Three qubits on a triangle with Heisenberg exchange, and one mode with transverse coupling

With Pauli matrices X, Y, Z and an untruncated oscillator a, in units of a's quantum,
H = 0.25(Z₁ + Z₂ + Z₃) + 0.5(X₁X₂ + Y₁Y₂ + Z₁Z₂ + X₁X₃ + Y₁Y₃ + Z₁Z₃ + X₂X₃ + Y₂Y₃ + Z₂Z₃) + a†a + 0.5(X₁ + X₂ + X₃)(a + a†).
Bound the ground energy E from below, by sums of squares and by constraints on the ground state's moments.

Bounds are rounded outwards (lower ones down, upper ones up). Gaps and percentages come from the printed numbers, unless stated otherwise.

H is real and commutes with Z₁Z₂Z₃(−1)^(a†a) and permutations of the qubits. A Ritz state with up to 8 quanta gives E ≤ −1.9259962, which is S ≈ 0.176 below the uncoupled level at −1.750. Dropping the square A†A with A = 0.5(X₁ + X₂ + X₃) + a leaves −0.75 + 0.25(Z₁ + Z₂ + Z₃) + 0.5(Y₁Y₂ + Z₁Z₂ + Y₁Y₃ + Z₁Z₃ + Y₂Y₃ + Z₂Z₃), so E ≥ −2.0000, a gap of 0.42 S.

Any other squares A†A may be dropped too, if what remains acts on the qubits alone. Letting A combine a, a† and qubit operators of the same symmetry gives −1.9367, closing 86% of that gap. Further terms in A, the best pair first, with the runners-up in brackets:
Z₁Z₂Z₃a and Z₁Z₂Z₃a†: −1.92686, 99% closed (in their place, the pair with (Z₁a + Z₂a + Z₃a) would reach about −1.93669 and that with (X₁X₂Z₃a + X₁Z₂X₃a + Z₁X₂X₃a) −1.93669).

Pruned and rounded, such a certificate is H = R + Σ Qᵢⱼvᵢ†vⱼ, with Q positive semidefinite and given by its lower triangle:
v = (X₁ + X₂ + X₃, iY₁Y₂Y₃, i(Y₁Z₂Z₃ + Z₁Y₂Z₃ + Z₁Z₂Y₃), a, a†, Z₁Z₂Z₃a, Z₁Z₂Z₃a†),
Q = [0.227; 0.101, 0.085; 0.037, −0.006, 0.106; 0.248, 0.031, 0.038, 0.488; 0.04, 0.031, 0.001, 0.012, 0.013; 0.003, −0.031, 0.211, −0.012, −0.012, 0.486; 0.04, 0.031, 0.001, 0.012, 0.012, −0.012, 0.013].
Expanding reproduces H's terms with oscillators, here up to adjoints and relabelling:
X₁a: 0.248 + 0.04 + 0.211 + 0.001 = 0.5
a†a: 0.488 + 0.013 + 0.486 + 0.013 = 1
X₁X₂X₃a: 0.031 − 0.031 = 0
iY₁Y₂Y₃a: −0.031 + 0.031 = 0
iY₁Z₂Z₃a: −0.003 + 0.04 − 0.038 + 0.001 = 0
a²: 0.012 − 0.012 = 0
Z₁Z₂Z₃a²: 0.012 − 0.012 = 0
Z₁Z₂Z₃a†a: −2·0.012 + 2·0.012 = 0
What remains is R = −1.11 + 0.25(Z₁ + Z₂ + Z₃) − 0.178(X₁X₂ + X₁X₃ + X₂X₃) + 0.5(Y₁Y₂ + Z₁Z₂ + Y₁Y₃ + Z₁Z₃ + Y₂Y₃ + Z₂Z₃) + 0.054(Y₁Y₂Z₃ + Y₁Z₂Y₃ + Z₁Y₂Y₃) + 0.198Z₁Z₂Z₃, whose lowest eigenvalue gives E ≥ −1.934. This short version closes 89% of the first gap.

Allowing every A that is linear in the oscillator is the same as minimizing ⟨H⟩ over moments of degree 2 with all ⟨A†A⟩ ≥ 0, and gives −1.92686. An eigenstate also has ⟨[H, O]⟩ = 0, which that optimum violates. Of the most violated cases, these four gain most, with shares from unrounded bounds:
[H, X₁X₂X₃a] = −0.5(X₁X₂ + X₁X₃ + X₂X₃) − X₁X₂X₃a + 0.5i(X₁X₂Y₃a + X₁Y₂X₃a + Y₁X₂X₃a) has the mean −0.0057. Imposed alone, it closes 3.1% of what is left.
[H, X₁Y₂Y₃a] = −0.5Y₂Y₃ + 0.5i(X₁Y₂Z₃ + X₁Z₂Y₃) − i(Z₁Y₂a + Z₁Y₃a − Y₂Z₃a − Z₂Y₃a) − 0.5i(X₁X₂Y₃a + X₁Y₂X₃a − Y₁Y₂Y₃a) − X₁Y₂Y₃a + i(X₁Y₂Z₃a² + X₁Y₂Z₃a†a + X₁Z₂Y₃a² + X₁Z₂Y₃a†a) has the mean −0.0019. Imposed alone, it closes 3.1% of what is left.
[H, X₁a] = −0.5 − 0.5(X₁X₂ + X₁X₃) − X₁a + 0.5iY₁a + i(Y₁Z₂a − Z₁Y₂a + Y₁Z₃a − Z₁Y₃a) has the mean 0.0019. Imposed alone, it closes 3.1% of what is left.
[H, X₁Z₂Z₃a] = −0.5Z₂Z₃ − 0.5i(X₁Y₂Z₃ + X₁Z₂Y₃) + i(Y₁Z₂a + Y₁Z₃a − Y₂Z₃a − Z₂Y₃a) − X₁Z₂Z₃a + 0.5iY₁Z₂Z₃a − i(X₁Y₂Z₃a² + X₁Y₂Z₃a†a + X₁Z₂Y₃a² + X₁Z₂Y₃a†a) has the mean −0.0019. Imposed alone, it closes 3.1% of what is left.
A ground state has ⟨O†[H, O]⟩ ≥ 0 as well, since O cannot lower its energy. One case limits the fourth moment:
O = a²: ⟨X₁a†²a + X₂a†²a + X₃a†²a + 2a†²a²⟩ ≤ 0.

In the table O runs over the products whose commutator fits the degree, and ⟨Oᵢ†[H, Oⱼ]⟩ is a positive matrix. A row keeps the bound from a subset of its constraints if that came out higher.
constraints | moments | lower bound | gap/S | time
degree 2: squares | 35 | −1.92686 | 0.0049 | 20 ms
and [H, O] | 35 | −1.92670 | 0.0040 | 20 ms
and O†[H, O] | 35 | −1.92670* | 0.0040 | 0.2 s
degree 4: squares alone | 83 | −1.92686 | 0.0049 | 90 ms
and O†[H, O] for O = a² | 83 | −1.9259997 | 2.0e-5 | 70 ms
and [H, O] | 83 | −1.9259992 | 1.7e-5 | 90 ms
and O†[H, O] | 83 | −1.9259992* | 1.7e-5 | 1 s
*Proved, but the solver was too inaccurate to tell whether these constraints give more.
Squares of degree 4 alone gain nothing, as their quartic terms cannot cancel. The solver's residuals are bounded with the ground state's ‖aᵏψ‖ ≤ 1.5ᵏ, which follows from taking those powers for O. Maximizing ⟨H⟩ under the last row's constraints gives E ≤ −1.92583 with no trial state.

With ⟨H⟩ held below the Ritz bound, the sixth row encloses these moments of the equal mixture of ground states:
moment | first row's optimum (uncertified) | proved
⟨Z₁⟩ | −0.260 | [−0.2604, −0.2603]
⟨X₁X₂⟩ | −0.333 | [−0.3334, −0.3333]
⟨Y₁Y₂⟩ | −0.333 | [−0.3334, −0.3333]
⟨Z₁Z₂⟩ | −0.333 | [−0.3334, −0.3333]
⟨X₁a⟩ | −0.125 | [−0.1236, −0.1235]
⟨a²⟩ | 0.188 | [0.1853, 0.1854]
⟨a†a⟩ | 0.144 | [0.1398, 0.1399]